Building the Kantorovich potential of six electrons on 8 sites of a triangular lattice

A finite lattice model has six electrons, at most two per site. Along two unit vectors at 60°, the sites are A (1,0), B (2,0), C (3,0), D (0,1), E (1,1), F (0,2), G (1,2), H (2,2):

   A B C
  D E
   F G H

The Coulomb pair energy 36/r is rounded to w = 36, 21, 18, 14 at squared distances r² = 1, 3, 4, 7. A pair on one site has w = 110. The mean occupations are ρ = A 0.55, B 1.05, C 1, D 1, E 1, F 0.5, G 0.25, H 0.65. A plan is a mixture of configurations (lists of occupied sites) with these means, and V is the least mean repulsion of any plan. No quantum state with these occupations has less.

The pair energies are
    A   B   C   D   E   F   G   H
A 110  36  18  36  36  21  18  14
B     110  36  21  36  18  21  18
C         110  14  21  14  18  21
D             110  36  36  21  14
E                 110  36  36  21
F                     110  36  18
G                         110  36
H                             110

Given any potential u on the sites, call a configuration's repulsion minus its sum of u its net energy. If c is the lowest of the 784 net energies, averaging gives V ≥ c + Σ u_i ρ_i. Start from the Hartree potential Σ_j w_ij ρ_j, rounded: u = A 212, B 254, C 218, D 234, E 265, F 192, G 176, H 172. The lowest is ABCDEH, with c = 378 − 212 − 254 − 218 − 234 − 265 − 172 = −977, so V ≥ −977 + 1352.1 = 375.1.

If every lowest configuration has at most k electrons in a set S, but ρ(S) > k, raising u on S by δ gains δ(ρ(S) − k), until a fuller configuration ties. Each step scans many sets for an S with a large gain. It lists the configurations that are lowest, then one that ties with them soonest and its present net energy.
1. S = BG has ρ = 1.3 but gets 1 from ABCDEH. ABCDEG has 2 there, at 404 − 212 − 254 − 218 − 234 − 265 − 176 = −955, so δ = 22. Now u = (212, 276, 218, 234, 265, 192, 198, 172), c = −999, V ≥ 381.7.
2. S = ABF has ρ = 2.1 but gets 2 from ABCDEG, ABCDEH. ABCDEF has 3 there, at 415 − 212 − 276 − 218 − 234 − 265 − 192 = −982, so δ = 17. Now u = (229, 293, 218, 234, 265, 209, 198, 172), c = −1033, V ≥ 383.4.
3. S = BFGH has ρ = 2.45 but gets 2 from ABCDEF, ABCDEG, ABCDEH. BCDEFH has 3 there, at 360 − 293 − 218 − 234 − 265 − 209 − 172 = −1031, so δ = 2. Now u = (229, 295, 218, 234, 265, 211, 200, 174), c = −1037, V ≥ 384.3.
4. S = B has ρ = 1.05 but gets 1 from ABCDEF, ABCDEG, ABCDEH, BCDEFH. BBCDEF has 2 there, at 489 − 295 − 295 − 218 − 234 − 265 − 211 = −1029, so δ = 8. Now u = (229, 303, 218, 234, 265, 211, 200, 174), c = −1045, V ≥ 384.7.

The lowest configurations can now be mixed into ρ, and such a plan attains the bound:
probability | configuration | repulsion | sum of u
0.4 | BCDEFH | 360 | 1405
0.25 | ABCDEG | 404 | 1449
0.25 | ABCDEH | 378 | 1423
0.05 | ABCDEF | 415 | 1460
0.05 | BBCDEF | 489 | 1534
Hence V = 0.4·360 + 0.25·404 + 0.25·378 + 0.05·415 + 0.05·489 = 384.7, which is 291.79 below the mean field, ½Σ_ij w_ij ρ_i ρ_j ≈ 676.49. Relative to that 291.79, the gap was 3.3% initially, 1.0% after step 1, 0.45% after step 2 and 0.14% after step 3.

Other starting points would have given:
trial potential | u, rounded | lowest | V ≥ | gap
zero | 0, 0, 0, 0, 0, 0, 0, 0 | ABCDFH, ACDFGH | 335 | 17%
the Fermi–Amaldi potential, 5/6 of Σ_j w_ij ρ_j | 177, 212, 182, 195, 221, 160, 147, 143 | BCDEFH | 374.65 | 3.4%
the potential of ρ less the one unit of charge nearest the site (its own first) | 136, 144, 108, 124, 155, 119, 121, 90 | ABCDFG, ABCEFH | 373.25 | 3.9%